Ground-state bootstrap of two coupled Kerr oscillators

Bosonic modes a and b have, with no cut-off on the number of quanta,
  H = a†²a² − 4a†a + b†²b² − 4b†b + 2(a†b + b†a) + 0.5(a†b† + ab).
Bound its lowest eigenvalue E₀ on both sides.

Bounds, including derived ones, are rounded outwards (lower ones down, upper ones up). Widths and growth factors come from the printed numbers.

Means are taken in a ground state, averaged over (a, b) → (−a, −b), (a, b) → (b, a) and complex conjugation, so they are real. The equations of motion are
  [a, H] = 2a†a² − 4a + 0.5b† + 2b
  [b, H] = 2b†b² + 0.5a† + 2a − 4b
Stationarity, ⟨[O, H]⟩ = 0, gives
  O = a²: 4⟨a†a³⟩ − 6⟨a²⟩ + 4⟨ab⟩ + ⟨b†a⟩ = 0
  O = ab: 2⟨a†a²b⟩ + 2⟨b†ab²⟩ + 2⟨a²⟩ + 0.5⟨a†a⟩ − 8⟨ab⟩ + 2⟨b²⟩ + 0.5⟨b†b⟩ + 0.5 = 0
No operator lowers the ground energy, so ⟨O†[H, O]⟩ ≥ 0:
  O = a: −2⟨a†²a²⟩ + 4⟨a†a⟩ − 0.5⟨ab⟩ − 2⟨b†a⟩ ≥ 0
  O = a†: 2⟨a†²a²⟩ + 0.5⟨ab⟩ + 2⟨b†a⟩ − 4 ≥ 0
  O = a†a: −0.5⟨ab⟩ − 2⟨b†a⟩ ≥ 0
  O = a†b: 2⟨a†²b†a²b⟩ − 2⟨a†b†²ab²⟩ − 0.5⟨a†a²b⟩ − 2⟨a†b†a²⟩ + 4⟨a†b†ab⟩ + 0.5⟨b†ab²⟩ + 2⟨b†²ab⟩ − 2⟨b†²b²⟩ − ⟨ab⟩ − 2⟨b†a⟩ ≥ 0

For a short certificate, H equals −26.6 + Σ v†Gv, where the positive pivots of G's Gaussian elimination show that it is a sum of squares:
  v = (b†b, b†a, a†b, a†a, 1), G = [1, 0.24, −0.24, −0.2, −2.92; 0.24, 0.2, 0, −0.24, 0.69; −0.24, 0, 0.2, 0.24, 0.693; −0.2, −0.24, 0.24, 1, −2.92; −2.92, 0.69, 0.693, −2.92, 26.26], pivots ≈ 1.0, 0.14, 0.12, 0.091, 0.16
    v†Gv = a†²a² + b†²b² − 4.64a†a + 1.863(a†b + b†a) − 4.64b†b + 26.26
  v = (b, a, b†, a†), G = [0.47, 0.2, 0, 0.25; 0.2, 0.47, 0.25, 0; 0, 0.25, 0.17, −0.063; 0.25, 0, −0.063, 0.17], pivots ≈ 0.47, 0.38, 0.0076, 0.0027
    v†Gv = 0.64a†a + 0.5(a†b† + ab) + 0.137(a†b + b†a) + 0.64b†b + 0.34
So E₀ ≥ −26.6.

By themselves, squares O†O with O above degree 2 add nothing, since their leading terms can't cancel. They count in the rows that impose both ⟨O†O⟩ ≥ 0 and ⟨O†[H, O]⟩ ≥ 0. The table has the least and greatest ⟨H⟩ that the constraints allow, for all O up to a degree, from exactly checked semidefinite duals. The width between them is relative to 3.20, the best upper bound's gain over the best coherent state, whose energy is about −21.125.

constraints | free moments | lower | upper | width | seconds
squares only | 15 | −24.55 | none | — | 0.04
both, degree 2 | 21 | −24.51 | −7.57 | 5.3 | 0.1
both, degree 3 | 44 | −24.370 | −23.07 | 0.41 | 0.4
both, degree 4 | 78 | −24.3228 | −24.13 | 0.060 | 2
both, degree 5 | 125 | −24.32092 | −24.3160 | 0.0015 | 13
both, degree 6 | 187 | −24.32074225 | −24.3167 | 0.0013 | 91

A trial state with 30 oscillator states a mode gives E₀ ≤ −24.32074224. With constraints left out at degree 4, each bound's distance from the opposite end of the best interval, [−24.32074225, −24.32074224], grows by the factor in brackets:

restriction | lower | upper
O above degree 2 only annihilates | −24.418 (×47) | −8.55 (×83)
O above degree 2 has at most one creation operator | −24.361 (×20) | −14.20 (×53)
no O above degree 2 mixes modes | −24.357 (×18) | −18.18 (×32)
⟨O†[H, O]⟩ ≥ 0 only to degree 3, stationarity kept | −24.3246 (×1.9) | −24.06 (×1.4)
⟨O†O⟩ only to degree 3 | −24.342 (×10) | −23.95 (×1.9)

With ⟨H⟩ at most the trial state's energy, the constraints bound other means, beside uncertified values.

mean of | certified at degree 4 | an optimum with squares only
a†a | [3.564, 3.580] | 3.58
a†²a² | [10.373, 10.466] | 10.34
a†² + a² | [5.198, 5.253] | 5.24
a†b + b†a | [−6.823, −6.793] | −6.81
a†b† + ab | [−5.962, −5.900] | −5.94
a†b†ab | [12.31, 12.42] | 12.35

The best coherent state, rounded to a = −1.8 and b = 1.8, gives E₀ ≤ −21.124. The ratio ⟨a†²a²⟩/⟨a†a⟩² is in [0.809, 0.824], so the number distribution is narrower than Poisson's. The covariance of a†a and b†b is negative, in [−0.51, −0.28].